Onsager's lower bound for Bk¹¹⁺

The berkelium ion Bk¹¹⁺ has 86 electrons and a fixed nucleus, with H = Σᵢ(−½∇ᵢ² − 97/rᵢ) + W (continuum, nonrelativistic, atomic units), where W sums 1/rᵢⱼ over 3655 pairs. Bound its lowest energy E by replacing W with a one-electron potential.

Bounds are rounded outwards (lower ones down, upper ones up). Gaps and percentages come from the printed numbers.

The Hartree–Fock determinant [Xe] 4f¹⁴ 5d¹⁰ 5f⁶ 6s² ⁷F gives E ≤ −29069. Its repulsion, 10301, is a spherical Hartree energy of 10766 less X = 465 for exchange and self-interaction. Dropping W leaves hydrogenic shells with 2, 8, 18, 32 and 26 electrons, so E ≥ −97²(2/2 + 8/8 + 18/18 + 32/32 + 26/50) ≥ −42529.

Smear each electron into a unit cloud ∝ exp(−|x − xᵢ|²/s²). By Newton's theorem two clouds repel by at most 1/rᵢⱼ, and the 86 clouds minus any screening charge σ have positive Coulomb energy, a square that we drop. If σ is a sum of Gaussians with charges q and radii a,

W ≥ Σᵢu(rᵢ) − D,  u(r) = Σq erf(r/√(a² + s²))/r − 1/(√(2π)s),  D = ΣΣqq′/√(π(a² + a′²)).

The electrons are now independent, so E is at least the sum of the 86 lowest levels of −½∇² − 97/r + u, less D. One Gaussian, with q = 67.9, a = 0.2 and s = 0.053, makes u = 67.9 erf(r/√0.042809)/r − 1/(0.053√(2π)) and D = 67.9²/(0.2√(2π)) ≤ 9196.44. Sturm counts bound the levels from below, per electron: 1s² −4342.65, 2s² −825.73, 2p⁶ −822.27, 3s² −215.45, 3p⁶ −209.29, 3d¹⁰ −196.12, 4s² −70.99, 4p⁶ −66.22, 4d¹⁰ −55.97, 5s² −39.71, 4f¹⁴ −38.93, 5p⁶ −37.73, 5d¹⁰ −33.78, 5f⁸ −27.67, so E ≥ −21427.20 − 9196.44 ≥ −30624.

Mean radii run from 0.016 to 1.4, so let each electron take, at each r, the allowed s that makes u largest. Each row refits the parameters (the first four rows start from the later ones), and its gap is measured from −29069.

Gaussians in σ | total charge | allowed widths | E ≥ | gap | gap/X | seconds
1 | 67.9 | 0.053 | −30624 | 1555 | 3.34 | 0.7
5 | 85.45 | 0.042 | −30030 | 961 | 2.07 | 0.9
4 | 85.6 | 0.025, 0.086 | −29696 | 627 | 1.35 | 1
5 | 85.5 | 0.019, 0.046, 0.12 | −29612 | 543 | 1.17 | 1
1 | 65.2 | all | −30349 | 1280 | 2.75 | 0.7
2 | 79 | all | −29627 | 558 | 1.20 | 1
3 | 84.1 | all | −29537 | 468 | 1.01 | 2
4 | 85.4 | all | −29521 | 452 | 0.972 | 3
5 | 85.5 | all | −29519 | 450 | 0.968 | 3

Of the first row's gap, more Gaussians alone remove 38%, free widths alone 18%, and both 71%.

With the single width 0.042, (q, a) = (0.85, 0.039), (4.8, 0.052), (14.9, 0.097), (35.7, 0.25), (29.2, 0.72) gives D ≤ 10152.10 and, per electron, the lower bounds 1s² −4256.69, 2s² −769.79, 2p⁶ −758.50, 3s² −204.91, 3p⁶ −195.51, 3d¹⁰ −174.22, 4s² −63.41, 4p⁶ −58.54, 4d¹⁰ −48.44, 4f¹⁴ −33.60, 5s² −25.69, 5p⁶ −23.67, 5d¹⁰ −19.85, 6s² −15.93, 6p⁶ −15.24, so E ≥ −19877.10 − 10152.10 ≥ −30030.

The last row's (q, a) = (1.6, 0.015), (5.2, 0.04), (14.7, 0.099), (33.6, 0.25), (30.4, 0.67) gives D ≤ 10650.52 (the unrounded sum of self-energies near 68.1, 270, 871, 1802, 550 and cross terms near 220, 265, 242, 81.9, 808, 779, 266, 2073, 745, 1612). At a few radii, with one term for each Gaussian and the smeared electron's self-energy last, adding the terms as rounded:

r | best s | u(r) | screened charge 97 − ru
0.01 | 0.011 | 88 + 139 + 166 + 151 + 51 − 36 = 559 | 91.4
0.03 | 0.016 | 51 + 117 + 161 + 151 + 51 − 25 = 506 | 81.8
0.1 | 0.035 | 16.0 + 51.6 + 120.8 + 142.7 + 50.8 − 11.4 = 370.5 | 60.0
0.3 | 0.083 | 5.3 + 17.3 + 48.9 + 100.0 + 47.7 − 4.8 = 214.4 | 32.7
1 | 0.30 | 1.60 + 5.20 + 14.70 + 33.59 + 28.76 − 1.33 = 82.52 | 14.5
3 | 1.2 | 0.53 + 1.73 + 4.90 + 11.19 + 10.11 − 0.33 = 28.13 | 12.6

Its lowest levels, beside those of the bare nucleus:

subshell | electrons | −97²/2n² | level ≥ | running sum
1s | 2 | −4705 | −4160.42 | −8320.84
2s | 2 | −1176 | −740.88 | −9802.60
2p | 6 | −1176 | −720.36 | −14124.76
3s | 2 | −523 | −197.10 | −14518.96
3p | 6 | −523 | −186.52 | −15638.08
3d | 10 | −523 | −166.24 | −17300.48
4s | 2 | −294 | −57.12 | −17414.72
4p | 6 | −294 | −52.03 | −17726.90
4d | 10 | −294 | −42.37 | −18150.60
4f | 14 | −294 | −28.81 | −18553.94
5s | 2 | −188 | −18.10 | −18590.14
5p | 6 | −188 | −15.99 | −18686.08
5d | 10 | −188 | −12.18 | −18807.88
6s | 2 | −131 | −7.57 | −18823.02
5f | 6 | −188 | −7.50 | −18868.02

So E ≥ −18868.02 − 10650.52 ≥ −29519, and the gap of 450 is 1.5% of the upper bound's size and 4.4% of the repulsion. Deleting each Gaussian in turn, without refitting, costs 72, 363, 1309, 2491 and 647.

Evaluating each step in the determinant splits the gap (uncertified):

source | first row | last row
smearing | 628 | 195
square: clouds about their spherical mean | 360 | 250
square: that mean minus σ | 472 | 1
the rest: orbital relaxation, mesh and rounding | 95 | 4

The hole energy, u minus the potential of σ, stands in for exchange. Per electron:

orbital | ⟨r⟩ | s there | exchange | hole energy | ratio
1s | 0.016 | 0.012 | −34.2 | −51.8 | 1.5
2s | 0.065 | 0.026 | −14.4 | −24.9 | 1.7
2p | 0.055 | 0.024 | −14.3 | −27.7 | 1.9
3s | 0.16 | 0.050 | −7.49 | −13.5 | 1.8
3p | 0.15 | 0.047 | −7.35 | −14.3 | 1.9
3d | 0.13 | 0.042 | −7.22 | −15.1 | 2.1
4s | 0.34 | 0.093 | −4.08 | −7.41 | 1.8
4p | 0.34 | 0.093 | −3.93 | −7.53 | 1.9
4d | 0.33 | 0.091 | −3.66 | −7.57 | 2.1
4f | 0.32 | 0.088 | −3.26 | −7.52 | 2.3
5s | 0.69 | 0.20 | −1.91 | −3.63 | 1.9
5p | 0.72 | 0.21 | −1.75 | −3.52 | 2.0
5d | 0.78 | 0.23 | −1.44 | −3.24 | 2.3
5f | 0.94 | 0.28 | −1.11 | −2.60 | 2.3
6s | 1.4 | 0.48 | −0.535 | −1.55 | 2.9

Summed over the determinant's electrons, hole energies overshoot exchange by 35, 101, 133, 127, 41 and 2.0 in shells n = 1, 2, 3, 4, 5 and 6. The gap is 66 times the 5f orbital's binding energy, 6.80, far too coarse for ionization energies.